Is there a gap in a chain of 3 species with biased exchange?

Each site of an infinite chain has the states |0⟩, |1⟩, |2⟩, and H = Σhᵢ, where hᵢ acts on 2 consecutive sites as 2P₁ + P₂ + P₃, with orthogonal projectors on
P₁: 2|01⟩ − |10⟩
P₂: 2|02⟩ − |20⟩
P₃: |12⟩ − 4|21⟩
Bound Δ, the infimum of the positive spectrum over all finite defects and domain walls between zero-energy states.

All bounds are rounded outwards (lower ones down, upper ones up). The percentage after “at least” comes from the printed bounds, and is rounded down.

The moves conserve the counts N(1) and N(2). Up to period 3, the repeating patterns on which no term acts are 0, 1 and 2.

Upper bounds. H maps a finite defect in such patterns only to other shapes and positions of it, and any positive level among these is at least Δ (z is the Bloch phase per step, tried at ±1). A search of hundreds of defects for low levels gave these examples:
- …111 2 111… only hops, in steps of 1. On it 17H = 17 − 4z − 4z⁻¹. At z = 1 this is 9/17.
- …000 1 000… only hops, in steps of 1. On it 5H = 10 − 4z − 4z⁻¹. At z = 1 this is 2/5.
- …000 2 000… only hops, in steps of 1. On it 5H = 5 − 2z − 2z⁻¹. At z = 1 this is 1/5.

On 3 sites, h₁+h₂ splits the strings on which it acts into connected classes:
001 010 100 (and 1 more with this spectrum): [[8,−4,0], [−4,10,−4], [0,−4,2]]/5, eigenvalues 0, 6/5, 14/5
002 020 200 (and 1 more with this spectrum): [[4,−2,0], [−2,5,−2], [0,−2,1]]/5, eigenvalues 0, 3/5, 7/5
012 021 102 120 201 210: [[141,−20,−68,0,0,0], [−20,148,0,0,−34,0], [−68,0,102,−34,0,0], [0,0,−34,22,0,−20], [0,−34,0,0,153,−68], [0,0,0,−20,−68,114]]/85, eigenvalues 0, 0.680, 0.784, 1.66, 2.30, …
112 121 211 (and 1 more with this spectrum): [[1,−4,0], [−4,17,−4], [0,−4,16]]/17, eigenvalues 0, 13/17, 21/17

Lower bounds. Let εₘ be the least nonzero level of m consecutive terms with open ends. Terms more than 1 apart commute, so their products are ≥ 0, and ‖h‖ ≤ 2. Squaring the block and adding its translates, as Knabe did, then gives Δ ≥ (mεₘ − 2)/(m − 1), which no length below makes positive. Gosset and Mozgunov's weights j(m + 1 − j) on the terms give (28/27)(ε₆ − 3/14) at m = 6. A semidefinite program also finds a γ for which H² − γH splits into positive m-term pieces and positive distant products, so Δ ≥ γ.
m | largest matrix | εₘ ≥ | in the class of | Gosset–Mozgunov | unknowns in the program | γ | seconds
2 | 6 | 3/5 | 002 | none | 3 | 0.199999 | 0.04
3 | 12 | 0.4343 | 0002 | none | – | not run | 0.01
4 | 30 | 0.3527 | 00002 | none | – | not run | 0.03
5 | 90 | 0.3071 | 000002 | 0.0233 | – | not run | 0.07
6 | 210 | 0.2792 | 0000002 | 0.0673 | – | not run | 0.3

A short certificate, checked exactly, is M = {h₁,h₂} + ΣᵢΣ_P aᵢ(P) g(P) Pᵢ ≥ 0, where h = Σg(P) P:
projector | g | a₁, a₂ | g − Σa
P₁ | 2 | 1, 4/5 | 1/5
P₂ | 1 | 2/5, 2/5 | 1/5
P₃ | 1 | 1/2, 3/10 | 1/5
The anticommutators have total weight 1 at distance 1, as in H², and farther terms commute and have products ≥ 0. So the translates of M add up to at most H² − (1/5)H, and Δ ≥ 1/5. On each class of connected states on which a term acts, M is
001 010 100 (and 1 more with this spectrum): [[32,−48,16], [−48,80,−28], [16,−28,10]]/25, characteristic polynomial x(625x² − 3050x + 336), eigenvalues 0, (61 − √3385)/25, (61 + √3385)/25
002 020 200 (and 1 more with this spectrum): [[8,−12,4], [−12,18,−6], [4,−6,2]]/25, eigenvalues 0 (×2), 28/25
012 021 102 120 201 210: [[1535,−540,−1264,272,80,0], [−540,1792,160,0,−1000,272], [−1264,160,1156,−292,0,80], [272,0,−292,113,160,−220], [80,−1000,0,160,1700,−1320], [0,272,80,−220,−1320,1312]]/850, eigenvalues 0, 0.0262, 0.0471, 1.58, 3.09, …
112 121 211 (and 1 more with this spectrum): [[51,−244,160], [−244,1221,−980], [160,−980,1360]]/2890, eigenvalues 0, 0.112, 0.799

The certificate meets the last defect's level, so Δ = 1/5 exactly. The level ε₆ exceeds Δ by at least 39%.